Casimir inequalities for a spin-(½, ½, 1, ½) Heisenberg strip with four sites, one triangle and one pendant spin per cell

Each cell n ∈ ℤ has spins aₙ, bₙ, cₙ and dₙ of lengths ½, ½, 1 and ½ (ħ = 1), and

H = Σₙ [aₙ·bₙ + aₙ·cₙ + aₙ·aₙ₊₁ + bₙ·cₙ + cₙ·dₙ].

Bound the ground-state energy per cell, e, in exact rationals by adding angular momenta.

Bounds and percentage ranges are rounded outwards (lower ends down, upper ends up), but a fraction's decimal after ≈ is rounded to the nearest. The gap and percentages come from the printed bounds.

Averaged over n, let x = ⟨aₙ·bₙ⟩, y = ⟨aₙ·cₙ⟩, z = ⟨aₙ·aₙ₊₁⟩, u = ⟨bₙ·cₙ⟩ and v = ⟨cₙ·dₙ⟩, so that e = x + y + z + u + v. A block here is two groups of spins, with one coupling inside each and one between them. The pairs in a group of total length A add up to [A(A + 1) − Σs(s + 1)]/2, and groups of lengths A ≥ B have a scalar product in [−B(A + 1), AB]. A block's lowest level is a linear inequality on the means, and a linear program combines these.

Single bonds give x ≥ −3/4, y ≥ −1, z ≥ −3/4, u ≥ −1 and v ≥ −1, so e ≥ −3/4 − 1 − 3/4 − 1 − 1 = −9/2 = −4.5.

Blocks of three spins:
- With a₁ + c₁ of length ½ or 3/2, 3 b₁·(a₁ + c₁) + a₁·c₁ is at least −9/4 − 1 = −13/4 or −15/4 + 1/2 = −13/4, so 3x + y + 3u ≥ −13/4 (the last optimum had −25/4).
- a₁·(c₁ + a₂) ≥ −½×(3/2 + 1), so y + z ≥ −5/4 (was −7/4).
- a₂·(a₁ + a₃) ≥ −½×(1 + 1), so z ≥ −1/2 (was −3/4).
Then e = (1/3)(3x + y + 3u) + (2/3)(y + z) + (1/3)z + v ≥ −13/12 − 5/6 − 1/6 − 1 = −37/12 ≈ −3.0833. An optimal point is x = 1/12, y = −3/4, z = −1/2, u = −11/12, v = −1.

Blocks of up to four spins:
- With a₁ + b₁ of length 0 or 1, c₁·(a₁ + b₁) + 2 a₁·b₁ is at least 0 − 3/2 = −3/2 or −2 + 1/2 = −3/2, so 2x + y + u ≥ −3/2.
- a₂·(a₁ + c₂ + a₃) ≥ −½×(2 + 1), so y + 2z ≥ −3/2 (was −7/4).
- c₁·(a₁ + b₁ + d₁) ≥ −1×(3/2 + 1), so y + u + v ≥ −5/2 (was −8/3).
Then e = (1/4)(3x + y + 3u) + (1/8)(2x + y + u) + (1/2)(y + 2z) + (1/8)(y + u + v) + (7/8)v ≥ −13/16 − 3/16 − 3/4 − 5/16 − 7/8 = −47/16 = −2.9375. An optimal point is x = 0, y = −5/8, z = −7/16, u = −7/8, v = −1. Such blocks of five or six gain nothing in x, y, z, u and v alone.

Bring in the uncoupled p = ⟨bₙ·dₙ⟩, which must cancel in the end:
- With b₁ + c₁ of length ½ or 3/2, (a₁ + d₁)·(b₁ + c₁) + b₁·c₁ is at least −1 − 1 = −2 or −5/2 + 1/2 = −2, so x + y + u + v + p ≥ −2.
- b₁·d₁ ≤ ½×½, so p ≤ 1/4.
Then e = (x + y + u + v + p) + z − p ≥ −2 − 1/2 − 1/4 = −11/4 = −2.75. An optimal point is x = −1/4, y = −1/4, z = −1/2, u = −3/4, v = −1, p = 1/4.

All two-group blocks of up to six among nine consecutive spins (ordered a₁, b₁, c₁, d₁, a₂, …), with 26 unknowns, stay at −11/4. The uncoupled p was picked with hindsight, by trying subsets of the means in this program's certificate.

From above, take products of blocks in which two groups at full length are coupled to their least total spin. The projection theorem gives the moments, and a bond between blocks has their product. Periods of 1 and 2 cells were searched.
- Single spins, repeated every two cells: point a₁, b₁, d₁, c₂ up and c₁, a₂, b₂, d₂ down. Then x = 1/4, y = −1/2, z = −1/4, u = −1/2 and v = −1/2, so e ≤ −3/2 = −1.5.
- Pairs, repeated every two cells: couple c₁ with b₁ to total spin ½, pointing down, so that ⟨b₁·c₁⟩ = −1, ⟨cᶻ₁⟩ = −2/3 and ⟨bᶻ₁⟩ = 1/6; likewise c₂ with b₂, pointing up; point a₁, d₁ up and a₂, d₂ down. Then x = 1/12, y = −1/3, z = −1/4, u = −1 and v = −1/3, so e ≤ −11/6 ≈ −1.8333.
- Up to five spins, repeated every two cells: couple a₁ with a₂ to a singlet, so that ⟨a₁·a₂⟩ = −3/4; couple b₁ + d₁ (spin 1) with c₁ to a singlet, so that, for example, ⟨b₁·c₁⟩ = −1; likewise b₂ + d₂ with c₂. Then x = 0, y = 0, z = (−3/4 + 0)/2 = −3/8, u = −1 and v = −1, so e ≤ −19/8 = −2.375.

Numerically, locally translation-invariant density matrices on 10 spins certify e ≥ −2.611 (1 s for the best cluster tried), and a matrix-product state of bond dimension 32 certifies e ≤ −2.553 (1 s). The gap between the rational bounds −11/4 and −19/8 is 0.375, about 15% of |e| ≈ 2.553. By the numerical bounds, the rational lower bound's own error is 37 to 53% of that gap.

The matrix-product state has x = 0.135, y = −0.388, z = −0.386, u = −0.984, v = −0.931 and p = 0.245 (uncertified). Its excess over −11/4, which includes its own error, is the sum of each inequality's slack times its multiplier:

inequality | slack | multiplier | product
x + y + u + v + p ≥ −2 | 0.077 | 1 | 0.077
z ≥ −1/2 | 0.114 | 1 | 0.114
p ≤ 1/4 | 0.005 | 1 | 0.005

These products, from the rounded means, add up to 0.196.

With coupling J on the v bonds, e = x + y + z + u + Jv. Leaving out the uncoupled pairs, the inequalities above give:

J | optimal x, y, z, u, v | e ≥
0 to 1/8 | 1/4, −1, −1/4, −1, −1/2 | −2 − (1/2)J
1/8 to 4 | 0, −5/8, −7/16, −7/8, −1 | −31/16 − J